Consistent marginals for the spin-(1, ½) compass bond-alternating chain

Each cell n ∈ ℤ has spins aₙ and bₙ of lengths 1 and ½ (ħ = 1), and

H = Σₙ [aˣₙbˣₙ + 0.75 bᶻₙaᶻₙ₊₁].

Bound the ground-state energy per cell, e, by requiring a cluster's density matrix to look translation invariant.

Gaps and percentages come from the printed, rounded numbers, unless stated otherwise.

On the consecutive sites a₁, b₁, a₂, sharing each term equally among its copies gives

K = aˣ₁bˣ₁ + (3/4) bᶻ₁aᶻ₂,

whose translates add up to H. The sectors of K begin at −0.625 for even parity of the number of steps down from all spins up and −0.625 for odd. So e ≥ −0.625 (bounds are verified and rounded outwards). Averaged over translations, the true state has the same reduced density matrix (marginal) on a₁ and a₂, and minimizing ⟨K⟩ under that condition raises the bound to −0.5543. To see what matters, each row below requires one more operator to have the same mean on all its copies in the cluster. Each was picked for its gain and simplicity, from up to 13 tried at that step.

operator | copies' means in the previous optimal density matrix | e ≥ | part of the full gain so far
(aᶻₙ)² | 0.50, 1.00 | −0.5940 | 44%
(aˣₙ)² | 1.00, 0.61 | −0.5543 | 100%

The multipliers of these conditions add terms that cancel between translates. Rounded, they give the certificate

K′ = aˣ₁bˣ₁ + 0.75 bᶻ₁aᶻ₂ − 0.1 (aᶻ₁)² + 0.1 (aᶻ₂)² + 0.3 (aˣ₁)² − 0.3 (aˣ₂)².

The sectors of K′ begin at −0.55562 for even parity and −0.55562 for odd. So e ≥ −0.5557. The last row's −0.5543 uses the multipliers before rounding, in a separate certificate.

On b₁…a₃, equal shares give −0.5940, and equal marginals on b₁a₂ and b₂a₃ give −0.5536.

operator | copies' means in the previous optimal density matrix | e ≥ | part of the full gain so far | lost if only this row is dropped (from unrounded values)
(aᶻₙ)² | 0.75, 1.00 | −0.5766 | 43% | 70%
bᶻₙaᶻₙ₊₁ | −0.274, −0.201 | −0.5703 | 59% | 40%
(aˣₙ)² | 0.92, 0.63 | −0.5536 | 100% | 41%

Rounded, the multipliers of these conditions give

K″ = aˣ₂bˣ₂ + 0.05 bᶻ₁aᶻ₂ + 0.7 bᶻ₂aᶻ₃ − 0.1 (aᶻ₂)² + 0.1 (aᶻ₃)² + 0.25 (aˣ₂)² − 0.25 (aˣ₃)².

The sectors of K″ begin at −0.5542 for even parity and −0.5542 for odd. The lowest is a root of 320λ³ + 144λ² − 69λ − 28. So e ≥ −0.5542. The last row's −0.5536 uses the multipliers before rounding, in a separate certificate.

Matrix-product states of bond dimension χ give e ≤ −0.55039 (χ = 2) and −0.55058 (χ = 4 to 32). The best product state found has −0.50000, so the correlation energy is about 0.05058. The table's three lower bounds impose no condition, equal means for the terms of H, and equal marginals. The gap from the third to −0.55058 is given relative to the correlation energy.

best cluster tried of each length | states | no condition | terms of H | marginals | gap | time
a₁b₁a₂ | 18 | −0.625 | −0.625 | −0.5543 | 7.4% | 0.01 s
b₁…a₃ | 36 | −0.5940 | −0.593 | −0.5536 | 6.0% | 0.02 s
a₁…a₃ | 108 | −0.606 | −0.593 | −0.55092 | 0.67% | 0.05 s
b₁…a₄ | 216 | −0.581 | −0.566 | −0.55088 | 0.59% | 0.2 s
b₁…b₄ | 432 | −0.582 | −0.5590 | −0.55071 | 0.26% | 2 s

Hence −0.55071 ≤ e ≤ −0.55058. The lower bound comes from the marginals on b₁…b₄, by a separate certificate that is not printed. On b₁…b₄, operators outside H close 98% of the gap left at −0.5590.

uncertified mean | optimum on 3 spins | on 7 | trial state
aˣₙbˣₙ | −0.427 | −0.436 | −0.437
bᶻₙaᶻₙ₊₁ | −0.169 | −0.153 | −0.151
(aᶻₙ)² | 0.609 | 0.600 | 0.597
(aˣₙ)² | 0.937 | 0.952 | 0.954

With coefficient g on O = bᶻₙaᶻₙ₊₁, equal marginals within b₁…a₄ and freshly optimized trial states with χ ≤ 16 give:

g | e ≥ | e ≤ | product state | gap | ⟨O⟩ at the optimum | in the trial state
0.375 | −0.511875 | −0.511873 | −0.500000 | 0.017% | −0.064 | −0.064
0.75 | −0.55088 | −0.55058 | −0.50000 | 0.59% | −0.154 | −0.151
1.125 | −0.6488 | −0.6474 | −0.5625 | 1.6% | −0.378 | −0.384
1.5 | −0.80879 | −0.80861 | −0.75000 | 0.31% | −0.454 | −0.455
2.25 | −1.162769 | −1.162756 | −1.125000 | 0.034% | −0.482 | −0.482